Is there a gap in a chain that penalizes one entangled pair state?

Each site of an infinite chain has the states |0⟩, |1⟩, |2⟩, |3⟩, and H = Σhᵢ, where hᵢ acts on 2 consecutive sites as P₁, the projector on
P₁: |00⟩ − |11⟩ + |23⟩ + 2|32⟩
Bound Δ, the infimum of the positive spectrum over all finite defects and domain walls between zero-energy states.

All bounds are rounded outwards (lower ones down, upper ones up). The percentage after “at least” comes from the printed bounds, and is rounded down.

The moves conserve the count N(2) − N(3). Up to period 3, the repeating patterns on which no term acts are 2, 3, 01, 02, 03, 12, 13, 012, 013, 021, 022, 031, 033, 122 and 133.

Upper bounds. H maps a finite defect in such patterns only to other shapes and positions of it, and any positive level among these is at least Δ (z is the Bloch phase per step, tried at ±1). A search of hundreds of defects for low levels gave this example:
- …222 3 222…, …222 00 222… and …222 11 222… form a closed class, which travels in steps of 1. On it 7H = [[5+2z+2z⁻¹,1+2z⁻¹,−1−2z⁻¹], [1+2z,1,−1], [−1−2z,−1,1]]. At z = −1 there are 2 zero modes, and the next level is 3/7.

On 3 sites, h₁+h₂ splits the strings on which it acts into connected classes:
000 011 023 032 110 230 320 (and 1 more with this spectrum): [[2,−1,1,2,−1,1,2], [−1,1,−1,−2,0,0,0], [1,−1,1,2,0,0,0], [2,−2,2,4,0,0,0], [−1,0,0,0,1,−1,−2], [1,0,0,0,−1,1,2], [2,0,0,0,−2,2,4]]/7, eigenvalues 0 (×5), 6/7, 8/7
002 112 200 211 223 232 322 (and 1 more with this spectrum): [[1,−1,0,0,0,1,2], [−1,1,0,0,0,−1,−2], [0,0,1,−1,1,2,0], [0,0,−1,1,−1,−2,0], [0,0,1,−1,1,2,0], [1,−1,2,−2,2,5,2], [2,−2,0,0,0,2,4]]/7, eigenvalues 0 (×5), 5/7, 9/7

Lower bounds. Let εₘ be the least nonzero level of m consecutive terms with open ends. Terms more than 1 apart commute, so their products are ≥ 0, and ‖h‖ ≤ 1. Squaring the block and adding its translates, as Knabe did, then gives Δ ≥ (mεₘ − 1)/(m − 1). A semidefinite program also finds a γ for which H² − γH splits into positive m-term pieces and positive distant products, so Δ ≥ γ.
m | largest matrix | εₘ ≥ | in the class of | Knabe | unknowns in the program | γ | seconds
2 | 7 | 5/7 | 002 | 3/7 | 1 | 3/7 | 0.02
3 | 28 | 0.5959 | 0000 | 0.393 | – | not run | 0.01
4 | 58 | 0.5377 | 00002 | 0.3836 | – | not run | 0.05
5 | 232 | 0.5051 | 000000 | 0.381 | – | not run | 0.2

A short certificate, checked exactly, is M = {h₁,h₂} + (2/7)h₁ + (2/7)h₂ ≥ 0, with h² = h. The anticommutators have total weight 1 at distance 1, as in H², and farther terms commute and have products ≥ 0. So the translates of M add up to at most H² − (3/7)H, and Δ ≥ 3/7. On each class of connected states on which a term acts, M is
000 011 023 032 110 230 320 (and 1 more with this spectrum): eigenvalues 0 (×5), 6/49, 24/49
002 112 200 211 223 232 322 (and 1 more with this spectrum): eigenvalues 0 (×6), 36/49

The certificate meets the defect's level, so Δ = 3/7 exactly. The level ε₅ exceeds Δ by at least 17%.